A donor in a flat parabolic wire and a perpendicular magnetic field

The confinement has ω_x = 2, and B = 0.5 lies along z. In effective atomic units and without spin, H = ½(p + A)² + 2x² − 1/r, with A = (0, ½x). Enclose E, the second level with even parity under (x, y) → (−x, −y), in the 2D continuum.

Bounds, including intermediate ones, are rounded outwards (lower ones down, upper ones up). Gaps and percentages come from the printed numbers.

Expanded, H = H₀ − 1/r with H₀ = ½p² + 2.125x² + ½x p_y. Its normal modes have Ω⁴ − 4.25Ω² = 0, or Ω = 0 and 2.062. So its spectrum in the sector starts at E₀ ≈ 1.031.

Giving 0.27p² to the attraction puts its level n = 3/2 at −(2/9)/0.54. Then H₀ − 0.27p² has Ω⁴ − 1.955Ω² = 0, or Ω = 0 and 1.3982, so it's at least 0.6991. Together, E ≥ 0.2875.

To prove E ≥ ε, show that H − ε has at most one negative eigenvalue. For a share t of the kinetic energy, write H − ε = [t(p² + λ²)/2 − 1/r] + W. The bracket is diagonal in the Sturmians, which are Coulomb functions with the common exponent λ and ⟨1/r⟩ = 1. Its entries are tλn − 1, with n = radial nodes + |m| + ½, so only the first few are negative. If W ≥ 0, then W ≥ WP(PWP)⁻¹PW for any projector P (Aronszajn), and with P on a few Sturmians that leaves a finite matrix. For one function φ, with w = ⟨s, Wφ⟩ on each Sturmian s, the determinant changes sign, so that one negative eigenvalue is lifted, if ⟨φ, Wφ⟩ + Σw²/(tλn − 1) < 0. Sturmians left out of a table have w = 0.

Take t = 0.19, λ = 2.5 and ε = 0.33. Then H₀ − 0.095p² has Ω⁴ − 3.4425Ω² = 0, or Ω = 0 and 1.855398, so it's at least 0.92769. That is at least ε + tλ²/2 = 0.92375, so W ≥ 0. For the single Sturmian φ with n, m = 3/2, 0,
  Wφ = [3.0375/r − 3.455 + 2.125x² + ½x p_y]φ.
The table has each operator's element between s and φ at λ = 1. By scaling, w is their sum with the weights −3.455/2.5 = −1.382, 2.125/2.5³ = 0.136 and 0.5/2.5 = 0.2, plus 3.0375 for s = φ.
s (n, m) | overlap | x² | x p_y | w | tλn − 1 | w²/(tλn − 1)
1/2, 0 | −1/2 | −9/8 | 0 | 0.5380 | −0.7625 | −0.3796
3/2, 0 | 3/2 | 39/8 | 0 | 1.628 | −0.2875 | −9.219
5/2, 0 | −1 | −63/8 | 0 | 0.3110 | 0.1875 | 0.5158
5/2, 2 | 0 | −25√6/16 | −√6/4 | −0.6430 | 0.1875 | 2.205
5/2, −2 | 0 | −25√6/16 | √6/4 | −0.3980 | 0.1875 | 0.8448
7/2, 0 | 0 | 45/8 | 0 | 0.7650 | 0.6625 | 0.8834
7/2, 2 | 0 | 11√30/16 | √30/8 | 0.6491 | 0.6625 | 0.6360
7/2, −2 | 0 | 11√30/16 | −√30/8 | 0.3752 | 0.6625 | 0.2125
9/2, 0 | 0 | −3/2 | 0 | −0.2040 | 1.1375 | 0.03659
9/2, 2 | 0 | −3√10/8 | 0 | −0.1613 | 1.1375 | 0.02287
9/2, −2 | 0 | −3√10/8 | 0 | −0.1613 | 1.1375 | 0.02287
The last column and ⟨φ, Wφ⟩ = 1.628 add up to −2.6 < 0. That lifts one of the two negative eigenvalues, so E ≥ 0.33.

Now P takes all Sturmians with n ≤ N. The upper bound is Rayleigh–Ritz's in the same shells, with its own λ, and both are checked in interval arithmetic.
N | functions | λ | t | lower | upper | gap/binding | seconds, given λ
3/2 | 2 | 1.7 | 0.25 | 0.53 | 3.5 | 12 | 0.03
5/2 | 5 | 1.4 | 0.29 | 0.58 | 1.55 | 4.0 | 0.02
9/2 | 13 | 2.5 | 0.095 | 0.68 | 1.05 | 1.5 | 0.03
13/2 | 25 | 3 | 0.058 | 0.739 | 0.91 | 0.71 | 0.03
19/2 | 50 | 2.5 | 0.074 | 0.760 | 0.844 | 0.35 | 0.05
27/2 | 98 | 2.5 | 0.071 | 0.771 | 0.805 | 0.14 | 0.07
39/2 | 200 | 3 | 0.0494 | 0.7822 | 0.7909 | 0.036 | 0.2
55/2 | 392 | 4 | 0.0286 | 0.7870 | 0.78855 | 0.0064 | 0.9
73/2 | 685 | 4 | 0.0284 | 0.78815 | 0.78832 | 7.0e-4 | 5
With E₀ ≈ 1.030776, the binding energy obeys 0.24245 ≤ E₀ − E ≤ 0.24263, and relative gaps use its lower end. The earlier lower bounds fall short of the best upper one by 207% (shared kinetic energy) and 189% (one-function projection). For a host like GaN (mass 0.22, permittivity 9.5) the energy unit is 66.3 meV, so this level lies about 16.1 meV below E₀ at 63.0 T.

Keeping only the lowest angular momenta, at N = 39/2 and the same λ, with t searched afresh:
max abs(m) | its weight in ψ at N = 73/2 (uncertified) | lower | upper
0 | 0.3085 | 0.32 | 2.7
2 | 0.4056 | 0.63 | 1.36
4 | 0.1694 | 0.734 | 1.03
6 | 0.0682 | 0.754 | 0.90
8 | 0.0278 | 0.759 | 0.844

The best Ritz function's moments (uncertified) are ⟨1/r⟩ ≈ 0.455, ⟨x²⟩ ≈ 0.242, ⟨y²⟩ ≈ 11.5 and ⟨L_z⟩ ≈ 0.0625.

Other levels, bounded the same way:
sector | level | lower | upper | level − E ≥ | ≤
odd m | 1 | 0.62645 | 0.62650 | −0.16187 | −0.16165
even m | 1 | −1.70862 | −1.70856 | −2.49694 | −2.49671

Varying a factor on the confining frequencies:
factor | E₀ | binding at least | at most
0.3 | 0.3905 | 0.26055 | 0.26056
0.7 | 0.7433 | 0.24378 | 0.24409
1 | 1.031 | 0.24245 | 0.24263
1.4 | 1.422 | 0.2425 | 0.2473